TE gap above band 6 of a hexagonal photonic crystal of round holes, with plane group p3m1

Light in the plane of an infinite crystal obeys −∇·(∇H/ε) = (2πν)² H, for the field perpendicular to the plane, where ν is 1 over the vacuum wavelength. The cell is spanned by two unit vectors 120° apart. With centres in fractional coordinates, ε = 1 in discs of radius 0.21 centred at (0.15, 0.3), (0.15, 0.85) and (0.7, 0.85); and ε = 6 elsewhere. Bound max ν₆(k) and min ν₇(k) over the Brillouin zone.

Bounds, including that on |k|, are rounded outwards (lower ones down, upper ones up). So are the percentages that bound gap/midgap, which come from the printed bounds on ν.

Wave vectors are listed in the reciprocal basis, so exp(2πi G·r) is periodic for integers G = (h, j), and |G|² = (4/3)[h² + hj + j²]. The discs fill f = 3×π×0.21²/(√3/2) ≈ 0.4799 of the cell. So 1/ε has mean 0.5666 and Fourier coefficients (5/6) × f F S, where F = 2J₁(x)/x at x = 2π|G| × radius, and S is the mean of exp(−2πi G·r) over the centres. These are the first few, with each entry calculated from unrounded values:

G | G² | x | F | S | coefficient
(1, 0) | 4/3 | 1.52 | 0.737 | 0.289 − 0.222i | 0.0851 − 0.0655i
(1, 1) | 4 | 2.64 | 0.348 | −0.301 | −0.0419
(2, 0) | 16/3 | 3.05 | 0.211 | −0.476 − 0.830i | −0.0401 − 0.0700i
(2, 1) | 28/3 | 4.03 | −0.039 | −0.074 − 0.407i | 0.0011 + 0.0063i
(3, 0) | 12 | 4.57 | −0.109 | −0.364 − 0.402i | 0.0159 + 0.0175i
(2, 2) | 16 | 5.28 | −0.131 | 0.873 | −0.0457
(3, 1) | 52/3 | 5.49 | −0.124 | 0.214 + 0.119i | −0.0107 − 0.0059i

Write [g] for a function's matrix in the kept plane waves. Ritz's method, with [1/ε], gives upper bounds. By Cauchy–Schwarz, multiplication by a positive g is at least the operator that is [1/g]⁻¹ on those waves and 0 on the rest. Apply that to g = 1/ε − 1/c, with a constant c > 6. The omitted waves then decouple and see ε = c. So replacing [1/ε] by 1/c + [1/g]⁻¹ gives lower bounds, so long as each omitted wave has |k + G|² ≥ cν².

Symmetry and time reversal leave 1/12 of the zone, a triangle with corners Γ = (0, 0), M = (1/2, 0) and K = (1/3, 1/3). There |k| ≤ 0.6667, so c = (least omitted |G| − 0.6667)²/1.02², rounded down, serves up to ν = 1.02. The usual inverse rule, [ε]⁻¹, is the limit c → ∞, which has no such guarantee. Where a coarse search puts the edges:

waves | next G² | c | ν₆ at M | ν₇ at Γ | ν₇ by the inverse rule | time
19 | 28/3 | 5.48 | ≤ 1.004, no lower bound | ≤ 1.015, no lower bound | 0.885 | 2 ms
61 | 76/3 | 18.3 | [0.794, 0.882] | [0.876, 0.988] | 0.896 | 8 ms
199 | 76 | 62.3 | [0.804, 0.844] | [0.901, 0.950] | 0.904 | 0.1 s
595 | 676/3 | 197 | [0.807, 0.828] | [0.908, 0.936] | 0.909 | 2.3 s

With 595 waves, the symmetry points and corners have:

k | vacuum ν² | ν₆ | ν₇
Γ | 0, 4/3 (×6) | [0.693, 0.707] | [0.908, 0.936]
M | 1/3 (×2), 1 (×2), 7/3 (×4) | [0.807, 0.828] | [0.917, 0.934]
K | 4/9 (×3), 16/9 (×3), 28/9 (×6) | [0.784, 0.800] | [0.944, 0.964]

The quadratic form is convex in k. So on a triangle, the top Ritz value in the centre's six lowest states is greatest at a corner, and bounds ν₆ from above. Five triangles give ν₆ ≤ 0.848:

corners | its ν there
Γ, (1/4, 0), (1/6, 1/6) | 0.714, 0.774, 0.805
(1/6, 1/6), (1/3, 1/12), K | 0.828, 0.827, 0.840
(1/4, 0), (1/3, 1/12), (1/6, 1/6) | 0.774, 0.824, 0.802
(1/4, 0), M, (1/3, 1/12) | 0.782, 0.848, 0.820
(1/3, 1/12), M, K | 0.840, 0.848, 0.817

For ν₇, take the lower-bound form, replace it by its tangent in k at the centre, and add a large penalty, of rank six, on its own six lowest states there. The least eigenvalue is then at most ν₇², and concave in k, so it's least at a corner. Five triangles give ν₇ ≥ 0.888:

corners | its ν there
Γ, (1/4, 0), (1/12, 1/12) | 0.891, 0.947, 0.925
(1/12, 1/12), (1/4, 0), (1/6, 1/6) | 0.922, 0.953, 0.947
(1/6, 1/6), M, K | 0.909, 0.888, 0.918
(1/4, 0), (1/3, 1/12), (1/6, 1/6) | 0.954, 0.923, 0.949
(1/4, 0), M, (1/3, 1/12) | 0.950, 0.898, 0.927

Now bisect the worst cell repeatedly, each half keeping its parent's bound if that is better.

triangles | max ν₆ ≤ | min ν₇ ≥ | gap/midgap ≥ | time
1 + 1 | 0.897 | 0.803 | not proved | 1.5 s
5 + 5 | 0.848 | 0.888 | 4.6% | 8.8 s
20 + 20 | 0.832 | 0.908 | 8.7% | 35 s
80 + 20 | 0.828 | 0.908 | 9.2% | 52 s

So 0.828 < ν < 0.908 has no TE mode. Conversely ν₆ ≥ 0.807 at M and ν₇ ≤ 0.934 there too, which encloses both edges and limits the ratio to 14.6%. Before rounding, the cutoff's uncertainty in those two levels makes up 80% of the enclosures' combined width. The Ritz states of ν₆ at M and ν₇ at Γ hold 80% and 33% of their electric energy where ε = 6.

With 301 waves and other sizes:

radius | max ν₆ | min ν₇
0.18 | [0.746, 0.763] | [0.782, 0.819]
0.2 | [0.783, 0.806] | [0.862, 0.902]
0.22 | [0.836, 0.872] | [0.939, 0.962]